The third [3,1]S level of four electrons on a many-valley donor of charge 6, by projecting the repulsion

In an isotropic effective-mass model, four electrons with spin and valley labels are bound to a fixed charge Z = 6. In the continuum and in effective hartree, H = Σᵢ(pᵢ²/2 − 6/rᵢ) + Σᵢ<ⱼ 1/rᵢⱼ. The sector [3,1]S has an orbital function of Young symmetry [3,1] (three electrons can share an orbital, but not four), L = 0 and even parity, with multiplets at E₁ ≤ E₂ ≤ …. Enclose E₃.

Bounds and ranges are rounded outwards (lower ends down, upper ends up), with the blocks' levels rounded down. The shares kept and each step's gap come from the printed numbers.

Without repulsion the orbitals lie at −18/n², and [3,1]S begins with 1s³2s at −58.5; 1s³3s at −56; 1s³4s at −55.125; 1s³5s at −54.72. So E₃ ≥ −55.125. As Z → ∞ the third level becomes 1s³4s. The hydrogenic Slater integrals of 1s³4s, in units of Z, are F⁰ = 5/8 for 1s²; F⁰ = 22513/390625, G⁰ = 22848/9765625 for 1s4s.

For a projector P on pair functions, Cauchy–Schwarz gives 1/r₁₂ ≥ P(P r₁₂ P)⁻¹P (Bazley). With a single function this replaces ⟨1/r₁₂⟩ by 1/⟨r₁₂⟩. At Z = 6 the six pairs of 1s³4s [3,1]S are:
pair | number | ⟨1/r₁₂⟩ | ⟨r₁₂⟩ | share kept
1s² [2]S | 3 | F⁰ = 3.750 | 0.3646 | 73%
1s4s [1,1]S | 2 | F⁰ − G⁰ = 0.3318 | 4.010 | 75%
1s4s [2]S | 1 | F⁰ + G⁰ = 0.3598 | 4.009 | 69%
Summed over pairs, that keeps 8.98 of a repulsion of 12.3.

Let P cover all pairs from 1s–4s, so that an electron outside this set feels no repulsion. Lower all omitted orbitals of each l to the first of them, written for instance ≥5s (Fox). This comparison Hamiltonian splits into blocks. The inner block, with all four in the set, has 45 states, starting at −47.109, −46.125 and −45.542. The others have infinitely degenerate levels. Here are the lowest few, one for each symmetry of the core, which is named by its largest component:
1s³ [3]S + ≥5s: −45.497 − 18/25 ≥ −46.217
1s² [2]S + ≥2p, ≥2p: −33.152 − 18/4 − 18/4 ≥ −42.152
The first undercuts −45.542, so E₃ ≥ −46.217.

Next we add hydrogenic shells or compact orbitals r^(l+j) exp(−12r), j = 0, 1, …, whose one-electron levels are also replaced by lower bounds. Compact (1,1) means one s and one p in all. At each step E₃ lies above the lesser of the two block columns, and below full CI in the same orbitals, all verified in interval arithmetic. Gaps are relative to 11.256, the best CI energy's rise above −55.125, and times leave out the integrals and the other moves.
step | added | states | inner block's third level | lowest other block | CI | gap | seconds | other moves tried, and their gaps
1 | 1s–4s | 45 | −45.542 | [3]S + ≥5s at −46.217 | −42.309 | 35% | 0.08 | –
2 | 5s–6s | 210 | −45.813 | [3]S + ≥7s at −45.849 | −43.529 | 21% | 0.05 | compact (1,1): 22%
3 | compact (1,1) | 427 | −44.624 | [3]S + ≥7s at −44.660 | −43.680 | 8.7% | 0.09 | 7s: 20%
4 | compact (2,2,1) | 1001 | −44.213 | [3]S + ≥7s at −44.252 | −43.819 | 3.8% | 0.3 | 7s: 8.3%
5 | compact (3,3,2,1) | 2744 | −44.083 | [3]S + ≥7s at −44.124 | −43.857 | 2.4% | 0.6 | 7s: 3.5%
6 | compact (5,4,3,2) | 8444 | −44.030 | [3]S + ≥7s at −44.074 | −43.866 | 1.8% | 2.0 | 7s: 2.0%
7 | compact (7,6,5,4,3) | 53951 | −43.979 | [3]S + ≥7s at −44.025 | −43.869 | 1.4% | 11 | 7s: 1.4%
Step 2 moves the limiting block's ≥5s to ≥7s, worth 18(1/25 − 1/49) = 0.353, and the bound, now set by [3]S + ≥7s, gains 0.368. The block [3]S + ≥7s still limits the last step. Further shells weren't added, within the limits set on the ladder. Thus −44.025 ≤ E₃ ≤ −43.869, from step 7.

These diagnostics are uncertified, and use unrounded values. The last CI state's repulsion of 10.2 comes mainly from the pair symmetries below. The fourth column is the share that the projection misses in each step's own CI state. The last is how far the third inner level, whichever state that then is, falls if this symmetry's repulsion is dropped.
symmetry | pairs | repulsion | missed at steps 1–7 | fall
[2]S | 4.00 | 9.84 | 23%, 20%, 5.5%, 2.8%, 2.0%, 1.6%, 1.1% | 10.6
[1,1]S | 2.00 | 0.380 | 25%, 1.3%, 1.0%, 0.84%, 0.61%, 0.39%, 0.21% | 0.480
In all 0.11 is missed, 99% of it in [2]S pairs, against a last gap of 0.156 that includes a drop of 0.046 to the block [3]S + ≥7s. Traces aside, the CI state (in brackets, the inner block's) has 3.997 (3.997) s and 0.003 (0.003) p electrons, and in unscreened orbitals it includes 75% (74%) 1s³5s, 7.7% (8.0%) 1s³3s, 7.0% (6.8%) 1s³6s and 3.7% (4.4%) 1s³4s.

The [3,1]S continuum starts at the lowest [3]S level of three electrons, which a separate calculation puts in [−43.56, −43.55]. So E₃ is bound by 0.30 to 0.48. Step 7's other eigenvalues put E₁ in [−45.151, −45.027] and E₂ in [−44.257, −44.144]. With the inner block's next level in place of its third, the best step gives only E₄ ≥ −44.025, which proves no gap above E₃.

Beyond first order, Δ = E₃ + (49/32)Z² − 2.04556Z lies in [−1.174, −1.017]. Projection and CI at other charges give:
Z = 4 (1s–10s, 2p + 25 compact): E₃ in [−17.423, −17.338], Δ in [−1.106, −1.020]
Z = 10 (1s–5s + 25 compact): E₃ in [−133.915, −133.673], Δ in [−1.246, −1.003]